From DQG towards DQG+T1+T2, one inequality at a time: ClNC with C–N at 2 Å, (8e, 8o)

The model geometry is linear, with these bond lengths in Å: C–N 1.18; N–Cl 1.62. From there C–N is set to 2 Å, the pieces moving rigidly. H is the Coulomb Hamiltonian of 8 electrons in the 8 natural orbitals of a ¹A₁ CASSCF/def2-SVP solution, with 11 inner orbitals (7 a₁, 2 b₁, 2 b₂) kept full. This finite model is defined by its integrals in double precision, and its lower bounds say nothing about the continuum.

Orbitals (C2v labels; main atomic weights):
1 (a₁): σ(N–Cl); N 2s 41%, Cl 3p 37%
2 (a₁): σ(C–N, N–Cl); N 2p 37%, N 2s 29%, C 2p 13%
3 (b₁), 4 (b₂): π(C–N); N 2p 55%, C 2p 41%
5 (b₁), 6 (b₂): π*(C–N); C 2p 58%, N 2p 39%
7 (a₁): σ*(C–N); C 2p 66%, N 2s 12%, non-valence 10%
8 (a₁): σ*(C–N, N–Cl); N 2p 42%, Cl 3p 35%

The determinant Φ with occupations |22220000⟩ lies at −551.0637 hartree. E is H's lowest singlet eigenvalue, in millihartree (mEh) from there, and −E will be called the correlation energy. Starting from the DQG lower bound, how much does each short violated inequality of type T1 or T2 buy?

Energy bounds are rounded outwards (lower ones down, upper ones up). The gaps and percentages that follow come from the printed numbers.

⟨H⟩ is linear in the one- and two-electron density matrices (the moments), so its minimum under conditions that every state obeys is a lower bound, here certified in interval arithmetic. The minimizing moments are called the optimum. With annihilators a, occupations n = a†a and their total N, ⟨B†B⟩ ≥ 0 for any linear combination B of monomials aa (D), a†a† (Q) or a†a (G). For aaa (T1) or a†aa (T2), the three-electron terms cancel in ⟨B†B + BB†⟩ ≥ 0. The moments are spin-invariant, and obey the sum rules ⟨X(N − 8)⟩ = ⟨XS_z⟩ = 0 for X = 1 or a†a.

Full CI (492 ¹A₁ functions) gives a state Ψ with the leading weights |22220000⟩ 0.583, |22022000⟩ 0.109, |22200200⟩ 0.109, |22111100⟩ 0.100, |22002200⟩ 0.036, |21121010⟩ 0.0084 and occupations 1.972, 1.946, 1.565, 1.565, 0.435, 0.435, 0.048, 0.033. With such a weight, Φ may lie well above the Hartree–Fock determinant, which would make relative gaps look smaller. Ψ proves E ≤ −305.51 and is numerically exact, so a lower bound's gap to that is its own slack. DQG gives E ≥ −334.8, a gap of 9.6% of the correlation energy, and DQG+T1+T2 gives E ≥ −311.23 (1.9%, in 1.2 s). Each step below finds a few monomials that expose a violation in the last optimum, imposes the condition on all their combinations (a small block of its matrix), and minimizes again. Progress is given as a share of the way from DQG to DQG+T1+T2. Moments are uncertified, and those of the DQG optimum include the occupations 1.960, 1.932, 1.582, 1.582, 0.416, 0.416, 0.065, 0.046.

Step 1. The optimum violates T1 on orbitals 3, 4 [π(C–N)] and 5, 6 [π*(C–N)]. Take B₁ = a₆↓a₄↑a₃↑ and B₂ = a₅↑a₃↓a₃↑ (braces are anticommutators).
rounded mean of | Ψ | DQG
{B₁†, B₁} = n₃↑n₄↑n₆↓ + (1−n₃↑)(1−n₄↑)(1−n₆↓) = 1 − n₃↑ − n₄↑ − n₆↓ + n₃↑n₄↑ + n₃↑n₆↓ + n₄↑n₆↓ | 0.009 | 0.010
{B₂†, B₂} = n₃↑n₃↓n₅↑ + (1−n₃↑)(1−n₃↓)(1−n₅↑) | 0.002 | 0.000
{B₁†, B₂} = [n₃↑ + (1−n₃↑)]a†₄↑a†₆↓a₅↑a₃↓ = a†₄↑a†₆↓a₅↑a₃↓ | −0.001 | 0.011
In the last column B₂ has a mean square of about zero, which by Cauchy–Schwarz leaves no room for such a cross term. For B = B₁ − B₂, ⟨B†B + BB†⟩ = 0.010 + 0.000 − 2×0.011 = −0.012, against 0.013 in Ψ. Then E ≥ −334.8, with no visible gain.

Step 2. The optimum violates T2 on orbitals 3, 4 [π(C–N)] and 5, 6 [π*(C–N)]. Take B₁ = a†₆↓a₅↓a₅↑ and B₂ = a†₄↓a₅↑a₃↓.
rounded mean of | Ψ | after step 1
{B₁†, B₁} = n₅↑n₅↓(1−n₆↓) + (1−n₅↑)(1−n₅↓)n₆↓ = n₆↓ + n₅↑n₅↓ − n₅↑n₆↓ − n₅↓n₆↓ | 0.235 | 0.243
{B₂†, B₂} = n₃↓(1−n₄↓)n₅↑ + (1−n₃↓)n₄↓(1−n₅↑) | 0.046 | 0.050
{B₁†, B₂} = −[n₅↑ + (1−n₅↑)]a†₄↓a†₅↓a₆↓a₃↓ = −a†₄↓a†₅↓a₆↓a₃↓ | 0.099 | 0.118
In the last column the cross term's size exceeds the Cauchy–Schwarz limit √(0.243×0.050) = 0.110. For B = B₁ − 2B₂, ⟨B†B + BB†⟩ = 0.243 + 4×0.050 − 4×0.118 = −0.029, against 0.023 in Ψ. Then E ≥ −334.7, up by 0.1, and 0.4% of the way.

Step 3. The optimum violates T1 on orbitals 2 [σ(C–N, N–Cl)], 3 [π(C–N)] and 7 [σ*(C–N)]. Take B₁ = a₇↓a₃↑a₂↑ and B₂ = a₇↑a₃↓a₂↑.
rounded mean of | Ψ | after step 2
{B₁†, B₁} = n₂↑n₃↑n₇↓ + (1−n₂↑)(1−n₃↑)(1−n₇↓) = 1 − n₂↑ − n₃↑ − n₇↓ + n₂↑n₃↑ + n₂↑n₇↓ + n₃↑n₇↓ | 0.0125 | 0.0054
{B₂†, B₂} = n₂↑n₃↓n₇↑ + (1−n₂↑)(1−n₃↓)(1−n₇↑) | 0.0117 | 0.0011
{B₁†, B₂} = [n₂↑ + (1−n₂↑)]a†₃↑a†₇↓a₇↑a₃↓ = a†₃↑a†₇↓a₇↑a₃↓ | 0.0012 | 0.0070
In the last column the cross term's size exceeds the Cauchy–Schwarz limit √(0.0054×0.0011) = 0.0024. For B = B₁ − B₂, ⟨B†B + BB†⟩ = 0.0054 + 0.0011 − 2×0.0070 = −0.0075, against 0.0218 in Ψ. Then E ≥ −334.7, with no visible gain.

Step 4. The optimum violates T2 on orbitals 2 [σ(C–N, N–Cl)], 5, 6 [π*(C–N)] and 7 [σ*(C–N)]. Take B₁ = a†₅↓a₇↑a₅↑, B₂ = a†₆↓a₇↑a₆↑ and B₃ = a†₂↓a₇↑a₂↑.
rounded mean of | Ψ | after step 3
{B₁†, B₁} = n₅↑(1−n₅↓)n₇↑ + (1−n₅↑)n₅↓(1−n₇↑) = n₅↓ − n₅↑n₅↓ + n₅↑n₇↑ − n₅↓n₇↑ | 0.055 | 0.060
{B₂†, B₂} = n₆↑(1−n₆↓)n₇↑ + (1−n₆↑)n₆↓(1−n₇↑) | 0.055 | 0.060
{B₃†, B₃} = n₂↑(1−n₂↓)n₇↑ + (1−n₂↑)n₂↓(1−n₇↑) | 0.012 | 0.005
{B₁†, B₂} = [n₇↑ + (1−n₇↑)]a†₅↑a†₆↓a₆↑a₅↓ = a†₅↑a†₆↓a₆↑a₅↓ | −0.049 | −0.059
{B₁†, B₃} = [n₇↑ + (1−n₇↑)]a†₂↓a†₅↑a₅↓a₂↑ = a†₂↓a†₅↑a₅↓a₂↑ | 0.002 | 0.006
{B₂†, B₃} = [n₇↑ + (1−n₇↑)]a†₂↓a†₆↑a₆↓a₂↑ = a†₂↓a†₆↑a₆↓a₂↑ | 0.002 | 0.007
For B = B₁ + B₂ − B₃, the last column gives ⟨B†B + BB†⟩ = 0.060 + 0.060 + 0.005 − 2×0.059 − 2×0.006 − 2×0.007 = −0.019, against 0.016 in Ψ. Then E ≥ −334.1, up by 0.6, and 3.0% of the way.

Step 5. The optimum violates T2 on orbitals 3, 4 [π(C–N)] and 5, 6 [π*(C–N)]. Take B₁ = a†₅↓a₆↓a₆↑ and B₂ = a†₃↓a₆↑a₄↓.
rounded mean of | Ψ | after step 4
{B₁†, B₁} = (1−n₅↓)n₆↑n₆↓ + n₅↓(1−n₆↑)(1−n₆↓) = n₅↓ − n₅↓n₆↑ − n₅↓n₆↓ + n₆↑n₆↓ | 0.235 | 0.246
{B₂†, B₂} = (1−n₃↓)n₄↓n₆↑ + n₃↓(1−n₄↓)(1−n₆↑) | 0.046 | 0.051
{B₁†, B₂} = −[n₆↑ + (1−n₆↑)]a†₃↓a†₆↓a₅↓a₄↓ = −a†₃↓a†₆↓a₅↓a₄↓ | 0.099 | 0.117
In the last column the cross term's size exceeds the Cauchy–Schwarz limit √(0.246×0.051) = 0.112. For B = B₁ − 2B₂, ⟨B†B + BB†⟩ = 0.246 + 4×0.051 − 4×0.117 = −0.018, against 0.023 in Ψ. Then E ≥ −334.1, with no visible gain.

Step 6. The optimum violates T1 on orbitals 4 [π(C–N)], 6 [π*(C–N)] and 7 [σ*(C–N)]. Take B₁ = a₇↓a₇↑a₆↑ and B₂ = a₆↑a₄↓a₄↑.
rounded mean of | Ψ | after step 5
{B₁†, B₁} = n₆↑n₇↑n₇↓ + (1−n₆↑)(1−n₇↑)(1−n₇↓) = 1 − n₆↑ − n₇↑ − n₇↓ + n₆↑n₇↑ + n₆↑n₇↓ + n₇↑n₇↓ | 0.757 | 0.772
{B₂†, B₂} = n₄↑n₄↓n₆↑ + (1−n₄↑)(1−n₄↓)(1−n₆↑) | 0.002 | 0.000
{B₁†, B₂} = [n₆↑ + (1−n₆↑)]a†₇↑a†₇↓a₄↓a₄↑ = a†₇↑a†₇↓a₄↓a₄↑ | −0.019 | −0.054
In the last column B₂ has a mean square of about zero, which by Cauchy–Schwarz leaves no room for such a cross term. For B = B₁ + 9B₂, ⟨B†B + BB†⟩ = 0.772 + 81×0.000 − 18×0.054 = −0.200, against 0.577 in Ψ. Then E ≥ −334.0, up by 0.1, and 3.4% of the way.

Step 7. The optimum violates T1 on orbitals 3 [π(C–N)], 5 [π*(C–N)] and 7 [σ*(C–N)]. Take B₁ = a₇↓a₇↑a₃↑ and B₂ = a₅↓a₅↑a₃↑.
rounded mean of | Ψ | after step 6
{B₁†, B₁} = n₃↑n₇↑n₇↓ + (1−n₃↑)(1−n₇↑)(1−n₇↓) = 1 − n₃↑ − n₇↑ − n₇↓ + n₃↑n₇↑ + n₃↑n₇↓ + n₇↑n₇↓ | 0.205 | 0.196
{B₂†, B₂} = n₃↑n₅↑n₅↓ + (1−n₃↑)(1−n₅↑)(1−n₅↓) | 0.002 | 0.000
{B₁†, B₂} = [n₃↑ + (1−n₃↑)]a†₇↑a†₇↓a₅↓a₅↑ = a†₇↑a†₇↓a₅↓a₅↑ | 0.010 | 0.027
In the last column B₂ has a mean square of about zero, which by Cauchy–Schwarz leaves no room for such a cross term. For B = B₁ − 5B₂, ⟨B†B + BB†⟩ = 0.196 + 25×0.000 − 10×0.027 = −0.074, against 0.155 in Ψ. Then E ≥ −334.0, with no visible gain.

Step 8. The optimum violates T1 on orbitals 2 [σ(C–N, N–Cl)], 7 [σ*(C–N)] and 8 [σ*(C–N, N–Cl)]. Take B₁ = a₈↓a₈↑a₇↑ and B₂ = a₇↑a₂↓a₂↑.
rounded mean of | Ψ | after step 7
{B₁†, B₁} = n₇↑n₈↑n₈↓ + (1−n₇↑)(1−n₈↑)(1−n₈↓) = 1 − n₇↑ − n₈↑ − n₈↓ + n₇↑n₈↑ + n₇↑n₈↓ + n₈↑n₈↓ | 0.9568 | 0.9615
{B₂†, B₂} = n₂↑n₂↓n₇↑ + (1−n₂↑)(1−n₂↓)(1−n₇↑) | 0.0099 | 0.0053
{B₁†, B₂} = [n₇↑ + (1−n₇↑)]a†₈↑a†₈↓a₂↓a₂↑ = a†₈↑a†₈↓a₂↓a₂↑ | −0.0640 | −0.0903
In the last column the cross term's size exceeds the Cauchy–Schwarz limit √(0.9615×0.0053) = 0.0714. For B = B₁ + 8B₂, ⟨B†B + BB†⟩ = 0.9615 + 64×0.0053 − 16×0.0903 = −0.1441, against 0.5664 in Ψ. Then E ≥ −333.9, up by 0.1, and 3.8% of the way.

Some later steps, taken in the same way:
step | type | the block's lowest eigenvalue | E ≥ | of the way | gap over −E
10 | T1 | −0.0039 | −333.1 | 7.2% | 9.0%
15 | T1 | −0.0036 | −332.9 | 8.1% | 9.0%
20 | T1 | −0.0016 | −332.2 | 11% | 8.7%
30 | T2 | −0.0011 | −331.7 | 13% | 8.6%
40 | T1 | −0.0025 | −331.5 | 14% | 8.5%

At step 10, withdrawing the block of step 1, 2, 3, 4, 5, 6, 7 or 8 would cost 0.2, under 0.1, under 0.1, 0.8, 0.1, 0.1, 0.1 or 0.1 mEh. After step 40, the whole matrices still have an eigenvalue of −0.012 in T1 and −0.023 in T2.